A Landau-level droplet of nine spin-polarized fermions at L = 46 with V₁ and V₃ repulsion: bounds from smaller clusters

Nine spin-polarized fermions in the plane are restricted to one Landau level, with orbitals of angular momentum 0, 1, 2, … and total angular momentum L = 46, which leaves 41 states. A pair of relative angular momentum m (odd) has the energy V_m = 1 at m = 1, 0.5 at m = 3 and 0 beyond. Bound the least interaction energy E.

Bounds are rounded outwards (lower ones down, upper ones up), the certificate's constant down, and the first term of each S(x) up. Gaps come from the printed numbers.

The energy is Σ V_m n_m, where n_m ≥ 0 is the mean number of pairs with that m, so conditions on the n_m bound it from below. The m of the 36 pairs sum to 9/2 times the part of L that isn't in the centre of mass, so Σ m n_m ≤ 9·46/2 = 207, a mean m ≤ 23/4. That allows n₅ = 36, so it gives only E ≥ 0.

The guiding-centre structure factor at wave number √x is a mean square. Averaged over directions, that says S(x) = 4.5 exp(x/2) + Σ n_m L_m(x) ≥ 0, with Laguerre's L_m. With the first term rounded up, that optimum has S(0.7) ≈ 6.39 + 36·(−0.573) ≈ −14.2. Imposing it at 19 points up to x = 5 gives 9.91, at n₁ ≈ 9.91, n₅ ≈ 12.69, n₉ ≈ 9.85, n₁₁ ≈ 2.14, n₁₅ ≈ 1.24 and n₁₇ ≈ 0.171 (rounded afterwards). The rounded certificate is V_m ≥ 0.8159 − 0.065 m + 0.0188 L_m(0.5) + 0.797 L_m(0.6) + 0.0036 L_m(4) + 0.0172 L_m(5) for m = 1, 3, …, 45, so E ≥ 36·0.8159 − 0.065·207 − 0.0188·5.78 − 0.797·6.08 − 0.0036·33.26 − 0.0172·54.83 ≥ 9.90. The unrounded certificate, which isn't printed, proves the stronger 9.91.

Clusters give another bound. Let e_k(M) be the least energy of k particles with angular momentum M. Any k of the nine have the same energy per pair as the whole, and a mean internal M ≤ 46(k − 1)/8, so the lower convex hull of e_k over all M ≤ 46 bounds that energy. Only M near the mean are listed, but the hull also takes in the others, bounded by diagonalization or by the hull for k − 1.
k = 3, mean M ≤ 23/2: for M = 7 to 16, e₃ ≥ 1.5, 1.1718, 0.5828, 0.5828, 0.5828, 0.1504, 0.1504, 0.1504, 0, 0. The hull rests on M = 9 and 12, so E ≥ (36/3)·[(1/6)·0.5828 + (5/6)·0.1504] ≥ 2.66.
k = 4, mean M ≤ 69/4: for M = 13 to 22, e₄ ≥ 2.0147, 1.6512, 1.6512, 1.3813, 1.3813, 0.9021, 0.9021, 0.8592, 0.8592, 0.3893. The hull rests on M = 14 and 18, so E ≥ (36/6)·[(3/16)·1.6512 + (13/16)·0.9021] ≥ 6.25.
k = 5, mean M ≤ 23: for M = 18 to 28, e₅ ≥ 3.6409, 3.2287, 2.9815, 2.9815, 2.7362, 2.3471, 2.3471, 2.0899, 1.9569, 1.8348, 1.5963. The hull rests on M = 23, so E ≥ (36/10)·2.3471 ≥ 8.44.
k = 6, mean M ≤ 115/4: for M = 24 to 33, e₆ ≥ 5.4495, 4.9941, 4.7711, 4.4505, 4.4505, 4.1471, 3.9943, 3.6267, 3.5845, 3.4536. The hull rests on M = 27 and 31, so E ≥ (36/15)·[(9/16)·4.4505 + (7/16)·3.6267] ≥ 9.81.
k = 7, mean M ≤ 69/2: for M = 30 to 39, e₇ ≥ 7.712, 7.2562, 6.9262, 6.603, 6.5387, 6.0644, 6.0329, 5.8811, 5.531, 5.3539. The hull rests on M = 28 and 35, so E ≥ (36/21)·[(1/14)·7.8357 + (13/14)·6.0644] ≥ 10.61.
k = 8, mean M ≤ 161/4: for M = 36 to 45, e₈ ≥ 9.8696, 9.8696, 9.7305, 9.3197, 8.8976, 8.6598, 8.4141, 8.3362, 7.8294, 7.7855. The hull rests on M = 36 and 44, so E ≥ (36/28)·[(15/32)·9.8696 + (17/32)·7.8294] ≥ 11.29.

From above, the best single configuration, in the orbitals 1, 2, 3, 4, 5, 6, 7, 8, 10, has n₁, n₃, …, n₁₅ ≈ 9.01, 6.39, 5.75, 5.11, 3.92, 2.73, 1.75, 0.96 and, from all its unrounded n_m, E ≤ 12.21. Diagonalization gives 8.98, 6.10, 6.14, 5.04, 3.91, 2.71, 1.74, 0.97 and E ≤ 12.04, with one unit of L in the centre of mass.
bound | largest matrix | E ≥ | gap/12.04 | time
pairs | 1 | 0.00 | 100% | –
pairs and S(x) | 1 | 9.91 | 18% | 70 ms
k = 3 | 21 | 2.66 | 78% | 9 ms
k = 4 | 72 | 6.25 | 48% | 10 ms
k = 5 | 333 | 8.44 | 30% | 80 ms
k = 6 | 1360 | 9.81 | 19% | 2 s
k = 7 | 733 | 10.61 | 12% | 0.3 s
k = 8 | 288 | 11.29 | 6.2% | 60 ms

For L = 43 to 48, the best of these methods, rerun at each L, put E in [12.18, 13.16], [11.86, 12.60], [11.58, 12.04], [11.29, 12.04], [11.00, 11.89], [10.72, 11.48].